The mixture A₄B₄C in a three-dimensional trap, with Gaussian forces

Four bosons A of mass 4, four bosons B of mass 1 and one particle C of mass 1 move in ℝ³, each with p²/2m + ½mx² (ħ = ω = 1). A pair at distance r has V = 0.5 exp(−r²/4) for AA, V = −0.5 exp(−r²/4) for AB, V = 0.5 exp(−r²/4) for AC, V = −0.5 exp(−r²/4) for BB and V = −0.5 exp(−r²/4) for BC. E is the ground-state energy.

Bounds, including those on the pairs' levels, are rounded outwards (lower ones down, upper ones up). The gap and percentages come from the printed numbers.

The total mass is 16 + 4 + 1 = 21. Post's identity makes H − 3/2 a sum of pair terms ½wp² + ½kr² + V, with k = mm′/21 and w = (m + m′)²/(21mm′). Bazley's projection certifies their levels.
pair | number | k | w | √(wk) | first order | level ≥
AA | 6 | 16/21 | 4/21 | 0.38095 | 0.5714 + 0.4190 | 0.9857
AB | 16 | 4/21 | 25/84 | 0.238095 | 0.3571 − 0.3325 | 0.0071
AC | 4 | 4/21 | 25/84 | 0.238095 | 0.3571 + 0.3325 | 0.6654
BB | 6 | 1/21 | 4/21 | 0.09524 | 0.1429 − 0.2722 | −0.1799
BC | 4 | 1/21 | 4/21 | 0.09524 | 0.1429 − 0.2722 | −0.1799
So E ≥ 1.5 + 6 × 0.9857 + 16 × 0.0071 + 4 × 0.6654 − 6 × 0.1799 − 4 × 0.1799 = 8.3904.

The internal kinetic energy of A₄ and B₄ can be reshared, since any normalized mix of pᵢ − P/N, pⱼ − P′/N′ and two species' relative momentum is conjugate to r, with P and P′ their total momenta. A share s from N bosons of total mass M gives like pairs w = 4s/M, and n unlike pairs √w = Σ√(s(N − 1)²/Mn) + √((M + M′)²/21MM′n). A gives 0.616 (was 16/21) to AA, 0.36 (was 4/21) to AB and 0.024 (was 1/21) to AC; B gives 0.616 (was 16/21) to AB, 0.303 (was 4/21) to BB and 0.081 (was 1/21) to BC (0.56 s to optimize).
pair | w, rounded down | √(wk) | first order | level ≥
AA | 0.616 × 1/4 ≥ 0.15400 | 0.3425 | 0.5138 + 0.4262 | 0.9354
AB | [√(0.36 × 9/256) + √(0.616 × 9/64) + √(25/1344)]² ≥ 0.29507 | 0.23707 | 0.3556 − 0.3330 | 0.0051
AC | [√(0.024 × 9/64) + √(289/1344)]² ≥ 0.27228 | 0.2277 | 0.3416 + 0.3378 | 0.6547
BB | 0.303 × 1 ≥ 0.30300 | 0.1201 | 0.1802 − 0.2401 | −0.1078
BC | [√(0.081 × 9/16) + √(25/336)]² ≥ 0.23641 | 0.1061 | 0.1592 − 0.2573 | −0.1479
Now E ≥ 1.5 + 6 × 0.9354 + 16 × 0.0051 + 4 × 0.6547 − 6 × 0.1078 − 4 × 0.1479 = 8.5744.

From above take exp(−½Σar²), with a = 0.68 for AA, 0.25 for AB, 0.14 for AC, 0.093 for BB and 0.092 for BC. A pair has ⟨r²⟩ = (3/2)R and ⟨exp(−r²/4)⟩ = (1 + R/4)^(−3/2), where R is its resistance in a network of conductances a. Modes within A have stiffness 4 × 0.68 + 4 × 0.25 + 1 × 0.14 = 3.86 and within B have stiffness 4 × 0.25 + 4 × 0.093 + 1 × 0.092 = 1.464. Energies are rounded up.
pair | R | (3/4)a(1/m + 1/m′) | (3/4)kR | ⟨V⟩ | all such pairs
AA | 2/3.86 ≈ 0.51813 | 0.25500 | 0.29608 | 0.41651 | 5.80554
AB | (3/4)/3.86 + (3/4)/1.464 + 1/4.222 ≈ 0.94345 | 0.23438 | 0.13478 | −0.36392 | 0.08384
AC | (3/4)/3.86 + 1/0.8970 ≈ 1.3091 | 0.13125 | 0.18702 | 0.32699 | 2.58104
BB | 2/1.464 ≈ 1.3661202 | 0.13950 | 0.04880 | −0.32178 | −0.80088
BC | (3/4)/1.464 + 1/0.85923 ≈ 1.67613 | 0.13800 | 0.05987 | −0.29578 | −0.39164
With the centre of mass, E ≤ 8.7779.

So 8.5744 ≤ E ≤ 8.7779. The gap 0.2035 is 1.6% of the trial state's Σ|⟨V⟩| = 12.7, and resharing closed 47% of Post's. Gaussians of the unrounded widths overshoot the reshared levels by totals of 0.0006 for AA, 0.0053 for AB, 0.0612 for AC, 0.0070 for BB and 0.0711 for BC, leaving 0.0583 for the trial state's extra kinetic energy and rounding. Attraction wins, as E is below the free 13.5.

Changing only AB gives:
V for AB | A's share to AB | Post | reshared | upper
0.5 exp(−r²/4) | 0.11 | 18.923 | 19.517 | 19.752
−0.25 exp(−r²/4) | 0.303 | 11.254 | 11.461 | 11.659
−exp(−r²/4) | 0.458 | 2.379 | 2.608 | 2.825